One biased qubit and two modes with transverse coupling

With Pauli matrices X, Y, Z and untruncated oscillators a and b, in units of a's quantum,
H = 0.1X + Z + a†a + b†b + X(a + a†) + 0.4X(b + b†).
Bound the ground energy E from below, by sums of squares and by constraints on the ground state's moments.

Bounds are rounded outwards (lower ones down, upper ones up). Gaps and percentages come from the printed numbers, unless stated otherwise.

H is real. A Ritz state with up to 12 quanta gives E ≤ −1.560696, which is S ≈ 0.556 below the uncoupled level at −1.005. Dropping the squares A†A with A = X + a and A†A with A = 0.4X + b leaves −1.16 + 0.1X + Z, so E ≥ −2.1650, a gap of 1.1 S.

Any other squares A†A may be dropped too, if what remains acts on the qubit alone. Letting A combine a, a†, b, b† and qubit operators of the same symmetry gives −1.6689, closing 82% of that gap. Further terms in A, the best pair first, with the runners-up in brackets:
Za and Za†: −1.6028, 93% closed (in their place, the pair with Zb would reach about −1.6483 and that with Xa −1.6634).
iYa and iYa†: −1.5913, 95% closed (in their place, the pair with Xa would reach about −1.5946 and that with Zb −1.5983).
Zb and Zb†: −1.5880, 95% closed (in their place, the pair with Xa would reach about −1.5908 and that with iYb −1.5908).
iYb and iYb†: −1.5858, 96% closed (in their place, the pair with Xa would reach about −1.5866 and that with Xb −1.5877).

Pruned and rounded, such a certificate is H = R + Σ Qᵢⱼvᵢ†vⱼ, with Q positive semidefinite and given by its lower triangle:
v = (X, iY, Z, a, a†, b, b†, Za, Za†),
Q = [0.763; −0.535, 0.731; −0.038, 0.05, 0.028; 0.368, −0.084, 0.029, 0.438; 0.094, −0.104, −0.029, −0.005, 0.036; 0.331, −0.076, 0.019, −0.024, −0.001, 0.983; 0.069, −0.076, −0.019, 0.001, 0.024, 0, 0.017; −0.118, 0.429, −0.028, 0.035, 0, 0.024, −0.005, 0.49; −0.098, 0.109, 0.028, 0, −0.035, 0.005, −0.024, 0.005, 0.036].
Expanding reproduces H's terms with oscillators, for example:
Xa: 0.368 + 0.094 + 0.429 + 0.109 = 1
Xb: 0.331 + 0.069 = 0.4
a†a: 0.438 + 0.036 + 0.49 + 0.036 = 1
b†b: 0.983 + 0.017 = 1
a: −0.028 + 0.028 = 0
iYa: 0.118 − 0.098 + 0.084 − 0.104 = 0
Za: 0.029 − 0.029 = 0
iYb: 0.076 − 0.076 = 0
Zb: 0.019 − 0.019 = 0
a²: −0.005 + 0.005 = 0
What remains is R = −1.611, so E ≥ −1.611. This short version closes 92% of the first gap.

Allowing every A that is linear in the oscillators is the same as minimizing ⟨H⟩ over moments of degree 2 with all ⟨A†A⟩ ≥ 0, and gives −1.5858. An eigenstate also has ⟨[H, O]⟩ = 0, which that optimum violates. Of the most violated cases, these four gain most, with shares from unrounded bounds:
[H, Xa] = −1 − Xa + 2iYa has the mean 0.082. Imposed alone, it closes 17% of what is left.
[H, Za] = −iY − 0.2iYa − Za − 2i(Ya² + Ya†a) − 0.8i(Yab + Yb†a) has the mean 0.062. Imposed alone, it closes 2.9% of what is left.
[H, Xb] = −0.4 − Xb + 2iYb has the mean 0.033. Imposed alone, it closes 2.0% of what is left.
[H, iYa] = −Z + 2Xa − iYa − 0.2Za − 2(Za² + Za†a) − 0.8(Zab + Zb†a) has the mean 0.10. Imposed alone, it closes 1.8% of what is left.
A ground state has ⟨O†[H, O]⟩ ≥ 0 as well, since O cannot lower its energy. The cases that limit the fourth moments are
O = a²: ⟨2Xa†²a + 2a†²a²⟩ ≤ 0.
O = ab: ⟨0.4Xa†b†a + Xa†b†b + 2a†b†ab⟩ ≤ 0.
O = b²: ⟨0.8Xb†²b + 2b†²b²⟩ ≤ 0.

In the table O runs over the products whose commutator fits the degree, and ⟨Oᵢ†[H, Oⱼ]⟩ is a positive matrix.
constraints | moments | lower bound | gap/S | time
degree 2: squares | 32 | −1.5858 | 0.045 | 10 ms
and [H, O] | 32 | −1.5636 | 0.0052 | 10 ms
and O†[H, O] | 32 | −1.5636 | 0.0052 | 30 ms
degree 4: squares alone | 145 | −1.5858 | 0.045 | 70 ms
and O†[H, O] for O = a², ab, b² | 145 | −1.5628 | 0.0038 | 50 ms
and [H, O] | 145 | −1.56145 | 0.0014 | 70 ms
and O†[H, O] | 145 | −1.560719* | 4.1e-5 | 0.1 s
*Proved, but the solver was too inaccurate to tell whether these constraints give more.
Squares of degree 4 alone gain nothing, as their quartic terms cannot cancel. The solver's residuals are bounded with the ground state's ‖aᵏψ‖ ≤ 1 and ‖bᵏψ‖ ≤ 0.4ᵏ, which follow from taking those powers for O. Maximizing ⟨H⟩ under the last row's constraints gives E ≤ −1.56055 with no trial state.

With ⟨H⟩ held below the Ritz bound, the sixth row encloses these moments of the equal mixture of ground states:
moment | first row's optimum (uncertified) | proved
⟨X⟩ | −0.385 | [−0.54, −0.50]
⟨Z⟩ | −0.572 | [−0.582, −0.575]
⟨Xa⟩ | −0.720 | [−0.679, −0.671]
⟨Xb⟩ | −0.288 | [−0.272, −0.268]
⟨a²⟩ | 0.720 | [0.671, 0.679]
⟨a†a⟩ | 0.598 | [0.54, 0.56]
⟨b†b⟩ | 0.096 | [0.086, 0.089]